A lower bound from overlapping impurity models for a ring of 11 sites with bonds to first and second neighbours in the Hubbard model

The 11 sites have one orbital each, and the 22 bonds are 1–2–…–11, 1–3, 1–10, 1–11, 2–4, 2–11, 3–5, 4–6, 5–7, 6–8, 7–9, 8–10 and 9–11. The Hamiltonian is H = −t Σ hᵢⱼ + U Σ nᵢ↑nᵢ↓, where hᵢⱼ = Σσ (c†ᵢσ cⱼσ + h.c.) hops along a bond. Here t = 1 and U = 4, so energies are in units of t.

We bound E₀, the lowest energy of this finite lattice model with nine electrons, by writing H as small impurity models plus free electrons.

Bounds are rounded outwards (lower ones down, upper ones up). Gaps and their percentages come from the printed numbers.

The one-electron levels are −4, −2.513 (twice), 0.236 (twice), 0.479 (twice), 1.594 (twice) and 2.204 (twice), so nine free electrons leave an open shell, with three in the two orbitals at 0.236. The best determinant found gives −10.989 and a Lanczos vector of spin 1/2 over 152,460 determinants gives E₀ ≤ −12.194. The difference, 1.205, serves as the correlation energy.

Let P be the spin-summed density matrix of free electrons at a temperature τ. For τ = 1, the best of seven tried for single sites, the chemical potential is −0.34 and the occupations, each rounded from its full value, are 1.95, 1.80 (×2), 0.72 (×2), 0.61 (×2), 0.25 (×2) and 0.15 (×2). In P, site i is tied to just one other orbital, its bath fᵢ ∝ Σ Pᵢⱼcⱼ over j ≠ i. Since 4n↑n↓ = 2(n − 1)² + 2(n − 1), we take from H, for each site, the two-orbital piece 2(nᵢ − 1)² − vΣσ(c†ᵢσfᵢσ + h.c.) + a(nᵢ − 1) + b(Σσ f†ᵢσfᵢσ − 1), with fᵢ normalized. What remains has no interaction, and the lowest energies of all the parts add up to a lower bound, although the fᵢ overlap. A piece's lowest energy is taken over all electron numbers. Below, fᵢ is row i of 100P, rounded and without its smallest entries, for the first of the equivalent sites; v, a and b are tuned; and the slack is the piece's mean in the symmetry-averaged trial state less its bound.

sites | fᵢ ∝ | v | a | b | energy ≥ | slack
1, 2, 3, 4, 5, 6, 7, 8, 9, 10, 11 | 34c₂ + 34c₁₁ + 32c₃ + 32c₁₀ − 6c₆ − 6c₇ − 2c₅ − 2c₈ | 0.53 | 0.74 | −0.48 | −0.5659 | 0.199

The 11 pieces add up to at least −6.2249. H's one-body matrix less theirs has eigenvalues e = −1.440, −0.670 (twice), −0.659 (twice), −0.572 (twice), 0.307 (twice) and 0.884 (twice), and the remainder is Σ e(n − 1) over those orbitals, plus (U/2)(9 − 11) = −4. With 9 electrons Σ e(n − 1) is at least −4.678, so E₀ ≥ −4 − 4.678 − 6.2249 = −14.9029. The 11 pieces' slacks add up to 2.189, which is 81% of the 2.7089 between this and the upper bound.

With P unrounded, τ sets how far the baths reach. A piece can also be a bond with its baths (orthogonalized to it and each other), any one-body terms and tuned shares of U. Each bound is found and verified in about 0.04 s for sites and 0.3 s for bonds, and gaps are shares of the correlation energy.

τ | neighbours' share of Σ Pᵢⱼ², i ≠ j | E₀ ≥ from 11 sites | gap | E₀ ≥ from 22 bonds | gap
0.1 | 91% | −16.585 | 364% | −13.820 | 135%
0.2 | 94% | −16.069 | 322% | −13.823 | 135%
0.3 | 95% | −15.695 | 291% | −13.927 | 144%
0.5 | 96% | −15.139 | 244% | −14.002 | 150%
0.7 | 97% | −15.033 | 236% | −13.966 | 147%
1 | 98% | −14.984 | 232% | −13.904 | 142%
2 | 99.7% | −15.010 | 234% | −13.936 | 145%

At τ = 0.1, the 44 connected triples with their baths (up to six orbitals, 13 s) give E₀ ≥ −13.284, a gap of 90%. Without baths, the bounds and gaps are −17.345 (427%) for sites, −16.658 (370%) for bonds, −16.126 (326%) for triples and −15.395 (266%) for connected sets of four. At best, −13.284 ≤ E₀ ≤ −12.194. At other U, the best of those temperatures give:

U | best determinant | E₀ ≤ | τ | E₀ ≥ from sites | gap | τ | E₀ ≥ from bonds | gap
0.5 | −16.4359 | −16.4757 | 0.1 | −16.9184 | 1112% | 0.1 | −16.6583 | 459%
1 | −15.530 | −15.683 | 1 | −16.640 | 625% | 0.1 | −16.020 | 220%
2 | −13.846 | −14.300 | 1 | −15.936 | 360% | 0.1 | −15.033 | 161%
8 | −7.792 | −10.010 | 2 | −14.162 | 187% | 2 | −12.397 | 108%